The scattering parameter of the finite-range potential 1/√r in two dimensions, |m| = 1, bounded by its Born series

In the continuum in two dimensions, H = −∇² + g v(r) (ħ = 1, mass ½), with v(r) = 1/√r for r < 1 and v = 0 beyond. At zero energy and |m| = 1 the radial function R approaches r − a/r. How tightly do N Born terms confine a at g = −3.7 and g = 15, and what changes with |m| = 2?

Bounds are rounded outwards (lower ones down, upper ones up), as is the limit on the eigenvalues x, but coefficients in formulas go to the nearest. Percentages, except shares of μ, come from the printed numbers.

Expand R/r = Σ(−g)ⁿfₙ from the free solution f₀ = 1. Later orders are bounded and solve −fₙ₊₁″ − 3fₙ₊₁′/r = v fₙ with fₙ₊₁′(1) = −2fₙ₊₁(1). Then a = m₀g − m₁g² + m₂g³ − …, with mₙ = fₙ₊₁(1).

v f₀ = 1/√r
f₁ = 1/3 − 4r^(3/2)/21
m₀ = 1/7 ≈ 0.1428571
v f₁ = 1/(3√r) − 4r/21
f₂ = 5/63 − 4r^(3/2)/63 + 4r³/315
m₁ = 1/35 ≈ 0.02857143
v f₂ = 5/(63√r) − 4r/63 + 4r^(5/2)/315
f₃ = 7/405 − 20r^(3/2)/1323 + 4r³/945 − 16r^(9/2)/36855
m₂ = 19/3185 ≈ 0.005965463
v f₃ = 7/(405√r) − 20r/1323 + 4r^(5/2)/945 − 16r⁴/36855
f₄ = 569/154791 − 4r^(3/2)/1215 + 4r³/3969 − 16r^(9/2)/110565 + r⁶/110565
m₃ = 4/3185 ≈ 0.001255887
m₄ = 561/2118025, m₅ = 186/3328325, m₆ ≈ 0.00001179186

These are moments of a positive measure μ on the eigenvalues x of the Birman–Schwinger kernel K = √v (−∇²)⁻¹ √v, and a = ∫ g dμ/(1 + gx). Here Tr K = 1/3 ≈ 0.33333 and Tr K² = 1/21 ≈ 0.047619, which exceeds each x², so 0 < x < 1/4.5. For g > −4.5, Jensen's inequality for dμ shows that (g/7)/(1 + g/5) is below a for repulsion and above it for attraction. For x dμ it gives a ≤ g/7 − (g²/35)/(1 + 19g/91). For (1 − 4.5x)dμ, whose mean is (m₁ − 4.5m₂)/(m₀ − 4.5m₁) = 11/91, it gives a ≥ (13g/415)/(1 + 11g/91) + (324g/2905)/(1 + 2g/9). With m₀m₂ − m₁² = 4/111475, m₀m₃ − m₁m₂ = 1/111475 and m₁m₃ − m₂² = 3/10144225, the two-point Gauss rule sharpens the first formula to (g/7 + g²/140)/(1 + g/4 + 3g²/364). Decimals are shown rounded, while these formulas, the Born sums and the bounds use unrounded ones. The tables use such rules for N moments, fixing nodes at the ends of the range as needed (Radau, Lobatto), and gaps are relative to a as found by direct integration.

At g = −3.7 the sector has no bound state, since 3.7 < 4.5:
N | Born sum | lower | upper | gap
1 | −0.5286 | −2.98 | −0.52 | 107%
2 | −0.9197 | −2.73 | −2.03 | 31%
3 | −1.222 | −2.54 | −2.248 | 13%
4 | −1.457 | −2.395 | −2.2934 | 4.4%
5 | −1.641 | −2.3004 | −2.294775 | 0.25%
6 | −1.784 | −2.29523 | −2.2948624 | 0.016%
Direct integration (uncertified) gives −2.2948639, so the four-term sum misses by 37% and the Gauss rule by 0.064%.

At g = 15 the series diverges, its radius being below m₀/m₁ ≈ 5.000:
N | Born sum | lower | upper | gap
1 | 2.143 | 0.494 | 2.15 | 291%
2 | −4.286 | 0.535 | 0.660 | 22%
3 | 15.85 | 0.553 | 0.588 | 6.2%
4 | −47.73 | 0.56780 | 0.580 | 2.1%
5 | 153.4 | 0.56806 | 0.56885 | 0.14%
6 | −483.1 | 0.5686506 | 0.56880 | 0.026%
7 | 1532 | 0.5686529 | 0.5686603 | 0.0013%
Direct integration (uncertified) gives 0.5686593, so the upper bound has 93% of the slack at N = 4. The hard sphere's a ≤ 1 beats the upper bound up to N = 1.

With |m| = 2, R approaches r² − a/r², R/r² = Σ(−g)ⁿfₙ, f₀ = 1 and −fₙ₊₁″ − 5fₙ₊₁′/r = v fₙ with fₙ₊₁′(1) = −4fₙ₊₁(1):
v f₀ = 1/√r
f₁ = 1/6 − 4r^(3/2)/33
m₀ = 1/22 ≈ 0.04545455
v f₁ = 1/(6√r) − 4r/33
f₂ = 7/396 − 2r^(3/2)/99 + 4r³/693
m₁ = 1/308 ≈ 0.003246753
v f₂ = 7/(396√r) − 2r/99 + 4r^(5/2)/693
f₃ = 79/49896 − 7r^(3/2)/3267 + 2r³/2079 − 16r^(9/2)/106029
m₂ = 29/115192 ≈ 0.0002517536
v f₃ = 79/(49896√r) − 7r/3267 + 2r^(5/2)/2079 − 16r⁴/106029
f₄ = 7417/55983312 − 79r^(3/2)/411642 + r³/9801 − 8r^(9/2)/318087 + 4r⁶/1590435
m₃ = 23/1151920 ≈ 0.00001996666
Now Tr K = 1/6 ≈ 0.16667 and Tr K² = 1/132 ≈ 0.0075758, so 0 < x < 1/11.4. For g > −11.4, (2873g/167174)/(1 + 217g/4862) + (25992g/919457)/(1 + 5g/57) ≤ a ≤ g/22 − (g²/308)/(1 + 29g/374). At g = −3.7 that is −0.23102 ≤ a ≤ −0.23051, around the integrated −0.2306956, a gap of 0.22% instead of 13%. The Gauss rule (g/22 + g²/770)/(1 + g/10 + 3g²/1870) gives a ≤ −0.2306920. Numerically, the largest x is 1/12.48 instead of 1/4.739, and its share of μ 85% instead of 94%.